One proton and three neutrons in the 0d5/2 shell with J = 0 and J = 1 pairing: bounds on the lowest I = 2, T = 1 level

One proton and three neutrons occupy one j = 5/2 orbit, a finite basis of 12 states, as in the simplest model of ²⁰F on a ¹⁶O core. In MeV,
H = −n₀ − n₁,
where n_J counts the pairs of angular momentum J = 0, …, 5 (isospin 1 for even J, 0 for odd). Bound E, the lowest of the two levels with total spin I = 2 and isospin T = 1.

After allowing for any numerical error, bounds are rounded outwards (lower ones down, upper ones up). Gaps and percentages come from the printed numbers.

⟨H⟩ depends only on the mean n_J ≥ 0, so minimizing it under any conditions that every state obeys bounds E from below. There are 4·3/2 = 6 pairs, so E ≥ 6·(−1) = −6. Written as a sum over pairs, T² fixes Y = n₀ + n₂ + n₄ at T(T + 1)/2 + 3·4·2/8 = 4. Likewise I² fixes X = 2 n₁ + 6 n₂ + 12 n₃ + 20 n₄ + 30 n₅ at I(I + 1) + 4·2·j(j + 1) = 6 + 70 = 76. These sum rules give −3.20, at n₀ = 16/5, n₄ = 4/5 and n₅ = 2.

The square of the rank-k multipole operator (k = 2, …, 5) can't be negative. Recoupled into pairs, it is G_k = 4 + 2 Σ R_k(J) n_J ≥ 0, with R_k(J) = −6(−1)^J{5/2 5/2 J; 5/2 5/2 k} (a 6j symbol). The isovector one (k ≥ 1) is G′_k = 12 + 2 (Σ_(J even) − 3 Σ_(J odd)) R_k(J) n_J ≥ 0. The SO(5) quasi-spin Casimir gives n₀ = [(4 − v)(14 − v)/4 + t(t + 1) − 2]/6 at seniority v and reduced isospin t. State counting allows (v, t) = (2, 1) and (4, 1), with n₀ = 1 and 0, so n₀ ≤ 1.

Of these 10 inequalities the minimum violates four. Each step imposes the violated one that raises the bound most. Bounds come from the unrounded minima.
1. G₃ = 4 − (210 n₀ + 66 n₁ − 87 n₂ − 79 n₃ + 95 n₄ − 25 n₅)/105 is −2.65 there. Imposing G₃ ≥ 0 gives E ≥ −2.46, at n₀ ≈ 2.46, n₂ ≈ 1.06, n₄ ≈ 0.482 and n₅ = 2. In its place, n₀ ≤ 1 would give −2.58, G₅ (which was −2.4) would give −2.97 and G′₁ (which was −2.7) would give −3.12.
2. Imposing n₀ ≤ 1 gives E ≥ −2.21, at n₀ = 1, n₁ ≈ 1.202, n₂ = 48/65, n₄ = 147/65 and n₅ ≈ 0.7978. In its place, G₅ (which was −1.7) would give −2.37 and G′₁ (which was −2.7) would give −2.42.
Now all 10 hold. The linear program's multipliers give a certificate, in which no term after the first is negative in this sector. Using Σ n_J = 6,
H = −1002/455 + (36/91) n₃ + (3/13) G₃ + (16/91) (1 − n₀) + (50/91) (Y − 4) + (1/35) (X − 76) ≥ −1002/455.
Leaving out one group at a time, the linear program falls to −2.58 without the odd-rank G_k and to −2.37 without seniority, and can spare the G′_k or the even-rank G_k.

Trial states in this sector bound E from above. The best I = 2, T = 1 vector in 13 determinants (10 ms), with n_J ≈ 0.75, 0.54, 1.89, 0.42, 1.36, 1.05, gives E ≤ −1.28. (A state of greatest G₂ does as well, to two decimals.) The best vector's excess of 0.93 MeV over −2.21 comes from the certificate's terms (multiplier times value in the unrounded state), led by (3/13)·3.07 for G₃ (76%), (36/91)·0.417 for n₃ (18%) and (16/91)·0.250 for (1 − n₀) (5%). The other 1% is rounding.

For O of the form a†a†a† (T1) or a†a†a (T2), the three-body terms of O†O + OO† ≥ 0 cancel, which leaves 25 matrix conditions on the n_J, of size ≤ 6. Step 2 violates five, above all T2 at rank 1/2 and isospin 1/2. That one implies −76 n₀ − 97 n₁ + 177 n₂ + 242 n₃ − 52 n₄ + 25 n₅ ≥ 0, where step 2 has −160, and this cut alone gives −1.93. With all 25, a minimum (uncertified) has n_J ≈ 1.00, 0.91, 1.32, 0.00, 1.68, 1.09.
conditions | E ≥ | gap | time
sum rules | −3.20 | 263% | <1 ms
linear program | −2.21 | 127% | <1 ms
+ T1 | −2.21 | 127% | 10 ms
+ T2 | −1.92 | 88% | 20 ms
Gaps to the upper bound are shares of the 0.73 MeV of binding below −0.55, the mean energy of all T = 1 states. So −1.92 ≤ E ≤ −1.28 MeV, with the lower bound from the T2 row, whose own certificate isn't printed.

Nearby spins have these numbers of levels, two lower bounds and upper bound.
I | levels | linear program | + T1, T2 | E ≤
1 | 2 | −2.26 | −1.88 | −1.69
2 | 2 | −2.21 | −1.92 | −1.28
3 | 3 | −1.98 | −1.60 | −1.19
4 | 2 | −1.81 | −1.53 | −1.41
5 | 2 | −1.46 | −1.11 | −0.86
6 | 1 | −1.00 | −0.47 | 0.01
7 | 1 | −0.50 | −0.09 | 0.01
The lowest T = 1 level lies at or below −1.69. Run on all 7 possible spins, the linear program leaves I ≤ 4 for it, the least bound among the rest being −1.46 at I = 5. Adding T1 and T2 leaves I = 1 or 2, the least bound among the rest being −1.60 at I = 3.